An electron in an orthorhombic nanocrystal with 16 facets

In nm, the crystal is cut out by x + y ≤ 6, x + z ≤ 5 and x + y + z ≤ 8, with their images under all sign changes. Bound the lowest eigenvalue λ of the continuum −∇² with hard walls, and the confinement energy 38.1λ/m meV for an effective mass of m = 0.067 electron masses.

Bounds are rounded outwards (lower ones down, upper ones up). Gaps, percentages and energies in meV come from the printed bounds.

facet | copies | corners | area | distance from (0, 0, 0) | copies×area/distance
x + y = 6 | 4 | (3, 3, −2), (0, 6, −2), (0, 6, 2), (3, 3, 2), (5, 1, 0) | 16√2 | 3√2 | 64/3
x + z = 5 | 4 | (3, −3, 2), (5, −1, 0), (5, 1, 0), (3, 3, 2), (0, 3, 5), (0, −3, 5) | 26√2 | 5√2/2 | 208/5
x + y + z = 8 | 8 | (3, 3, 2), (0, 6, 2), (0, 3, 5) | 9√3/2 | 8√3/3 | 27/2

The volume is 128 + 520/3 + 96 = 1192/3, and a ball of that volume has a lower level (Faber–Krahn), so λ ≥ 0.4745. A trial state that is constant on scaled copies of the surface gives λ ≤ π²Σ(area/distance)/(3×volume) ≈ π²×76.433/(3×397.33), at most 0.6329.

The section at height z or −z has the area S = 70 − 4z − 2z² for 0 ≤ z ≤ 2 and 110 − 32z + 2z² for 2 ≤ z ≤ 5. By Faber–Krahn in the plane it costs at least V = (2.4048255…)²π/S, so the lowest level of −f″ + Vf is a lower bound. With each slab's least V, integrate −f″ + Vf = 0.431f downwards from f(5) = 0:

down to z | largest S | V ≥ | −f′/f
4.75 | 3.125 | 5.81 | 4.44
4.5 | 6.500 | 2.79 | 2.43
4.25 | 10.13 | 1.79 | 1.74
4 | 14.00 | 1.29 | 1.36
3.75 | 18.13 | 1.00 | 1.13
3.5 | 22.50 | 0.807 | 0.953
3.25 | 27.13 | 0.669 | 0.818
3 | 32.00 | 0.567 | 0.708
2.75 | 37.13 | 0.489 | 0.614
2.5 | 42.50 | 0.427 | 0.531
2.25 | 48.13 | 0.377 | 0.457
2 | 54.00 | 0.336 | 0.389
1.75 | 56.88 | 0.319 | 0.329
1.5 | 59.50 | 0.305 | 0.274
1.25 | 61.88 | 0.293 | 0.224
1 | 64.00 | 0.283 | 0.177
0.75 | 65.88 | 0.275 | 0.132
0.5 | 67.50 | 0.269 | 0.089
0.25 | 68.88 | 0.263 | 0.046
0 | 70.00 | 0.259 | 0.0024

With no node and f still growing at the middle, λ ≥ 0.431. Among states even under x → −x, y → −y and z → −z, Liu's Crouzeix–Raviart bound (9569 faces) puts the first two levels above 0.505 and 1.27. Given the second, Lehmann–Goerisch turns each Ritz upper bound into a lower one, here with polynomials on 56 tetrahedra:

degree | functions | lower | upper | gap/upper | time
2 | 79 | 0.527 | 0.539 | 2.2% | 20 ms
3 | 260 | 0.53223 | 0.53265 | 0.079% | 30 ms
4 | 610 | 0.532387 | 0.532463 | 0.014% | 80 ms
6 | 2041 | 0.532419 | 0.532431 | 0.0023% | 0.4 s

With 0.532419 ≤ λ ≤ 0.532431, the energy is 302.763 to 302.771 meV, of which Faber–Krahn proves 89% and the slices 81%. The lowest level that is odd under x → −x lies in [1.19123, 1.19154], by the same method, so it is 374.63 to 374.82 meV higher. The lowest level that is odd under y → −y lies in [0.91141, 0.91169], by the same method, so it is 215.50 to 215.68 meV higher. The lowest level that is odd under z → −z lies in [1.12000, 1.12032], by the same method, so it is 334.12 to 334.32 meV higher.